Which solvable potential comes closest to a wine-bottle well in two dimensions?

In the continuum in two dimensions, H = −∇² + V(r) (ħ = 1, mass ½), with V(r) = −12(1 + 2r²)e^(−r²). With n radial nodes, bound the levels (n = 0, m = 0), (n = 0, |m| = 1), (n = 1, m = 0) and (n = 1, |m| = 1) by pointwise comparison with solvable potentials. Errors, in brackets, are relative to the binding energy.

Bounds are rounded outwards (lower ones down, upper ones up). Errors and the gap come from the printed numbers.

Let U be V plus the centrifugal term. If U − W ≥ c everywhere, min–max puts each level above c plus W's level, and U − W ≤ c puts it below. Each c is proved in interval arithmetic, for rounded parameters. Only some of the forms tried are listed. On each side the last is the best, leaving aside any that barely improves on a simpler one. Errors are measured from the middle of the node count's interval.

For n = 0, m = 0, U = −12(1 + 2r²)e^(−r²) − 0.25/r², and a validated node count gives −11.56 < E < −11.55.
- The Coulomb form, W = s(s − 1)/r² − b/r, has the level −b²/(2n + 2s)². With s = 0.5 and b = 0.663: W = −0.25/r² − 0.663/r and U − W ≥ −13.65, tightest at r ≈ 0.75. Adding −(0.663/1)² ≈ −0.44 gives E ≥ −14.1 (22%).
- The Pöschl–Teller form, W = α²s(s − 1)/sinh²(αr) − α²b(b + 1) sech²(αr), has the level −α²(b − s − 2n)² if b > s + 2n. With α = 0.38, s = 0.5 and b = 9.97: W = −0.0361/sinh²(0.38r) − 15.79315796 sech²(0.38r) and U − W ≥ −0.03, tightest at r ≈ 0.81 and ∞. Adding −(0.38·9.47)² ≈ −12.95 gives E ≥ −13.0 (13%).
- From below, the search found no gain from moving s away from 0.5 in the Coulomb form.
- The oscillator form, W = s(s − 1)/r² + b²r², has the level b(4n + 2s + 1). With s = 0.5 and b = 1.62: W = −0.25/r² + 2.6244r² and U − W ≤ −12, tightest at r ≈ 0 and 1.8. Adding 1.62·2 ≈ 3.24 gives E ≤ −8.7 (25%).
- Pseudoharmonic, with s = 1.33 and b = 2.18: W = 0.4389/r² + 4.7524r² and U − W ≤ −17.93, tightest at r ≈ 0.53 and 1.5. Adding 2.18·3.66 ≈ 7.98 gives E ≤ −9.9 (14%).
The gap is 27%. This is how far the two best curves lie from U:
r | 0.13 | 0.36 | 0.7 | 1.1 | 1.5
probability inside r | 2% | 15% | 50% | 86% | 98%
Pöschl–Teller, below | 3.57 | 2.25 | 0.19 | 1.11 | 4.66
pseudoharmonic, above | 35.11 | 1.28 | 0.36 | 0.63 | 0.03

For n = 0, |m| = 1, U = −12(1 + 2r²)e^(−r²) + 0.75/r², and a validated node count gives −8.488 < E < −8.487.
- Coulomb, with s = 1.5 and b = 4.99: W = 0.75/r² − 4.99/r and U − W ≥ −8.443, tightest at r ≈ 0.90. Adding −(4.99/3)² ≈ −2.767 gives E ≥ −11.21 (32%).
- Pöschl–Teller, with α = 0.57, s = 1.5 and b = 6.95: W = 0.243675/sinh²(0.57r) − 17.95153725 sech²(0.57r) and U − W ≥ −0.007, tightest at r ≈ 0.96 and ∞. Adding −(0.57·5.45)² ≈ −9.650 gives E ≥ −9.66 (14%).
- The Morse form, W = α²b²(e^(−2α(r − s)) − 2e^(−α(r − s))), has the level −α²(b − n − ½)² if b > n + ½, on the whole line, which only lowers it. With α = 1.3, s = 0.754 and b = 2.82: W = 13.439556[e^(−2.6(r − 0.754)) − 2e^(−1.3(r − 0.754))] and U − W ≥ −0.07, tightest at r ≈ 0.35, 0.98 and ∞. Adding −(1.3·2.32)² ≈ −9.096 gives E ≥ −9.17 (8.0%).
- Kratzer, with s = 5.16 and b = 53.1: W = 21.4656/r² − 53.1/r and U − W ≤ 19.591, tightest at r ≈ 0.81 and 1.8. Adding −(53.1/10.32)² ≈ −26.475 gives E ≤ −6.88 (19%).
- Pseudoharmonic, with s = 1.98 and b = 2.34: W = 1.9404/r² + 5.4756r² and U − W ≤ −19.641, tightest at r ≈ 0.65 and 1.4. Adding 2.34·4.96 ≈ 11.606 gives E ≤ −8.03 (5.4%).

For n = 1, m = 0, U = −12(1 + 2r²)e^(−r²) − 0.25/r², and a validated node count gives −3.794 < E < −3.793.
- Pöschl–Teller, with α = 0.67, s = 0.5 and b = 6.23: W = −0.112225/sinh²(0.67r) − 20.21975781 sech²(0.67r) and U − W ≥ −0.027, tightest at r ≈ 1.1 and ∞. Adding −(0.67·3.73)² ≈ −6.246 gives E ≥ −6.28 (66%).
- Oscillator, with s = 0.5 and b = 1.62: W = −0.25/r² + 2.6244r² and U − W ≤ −12, tightest at r ≈ 0 and 1.8. Adding 1.62·6 ≈ 9.720 gives E ≤ −2.28 (40%).

For n = 1, |m| = 1, U = −12(1 + 2r²)e^(−r²) + 0.75/r², and a validated node count gives −0.8495 < E < −0.8494.
- Morse, with α = 1.6, s = 0.676 and b = 2.46: W = 15.492096[e^(−3.2(r − 0.676)) − 2e^(−1.6(r − 0.676))] and U − W ≥ −0.011, tightest at r ≈ 0.26, 1.2 and ∞. Adding −(1.6·0.96)² ≈ −2.3593 gives E ≥ −2.38 (180%).
- Pöschl–Teller, with α = 0.65, s = 1.89 and b = 7.06: W = 0.71068725/sinh²(0.65r) − 24.041771 sech²(0.65r) and U − W ≤ 4.1725, tightest at r ≈ 0.52 and 1.9. Adding −(0.65·3.17)² ≈ −4.2457 gives E ≤ −0.073 (91%).

By these comparisons, the step from (n = 0, |m| = 1) up to (n = 1, m = 0) is between 1.7 and 6.9, which proves their order.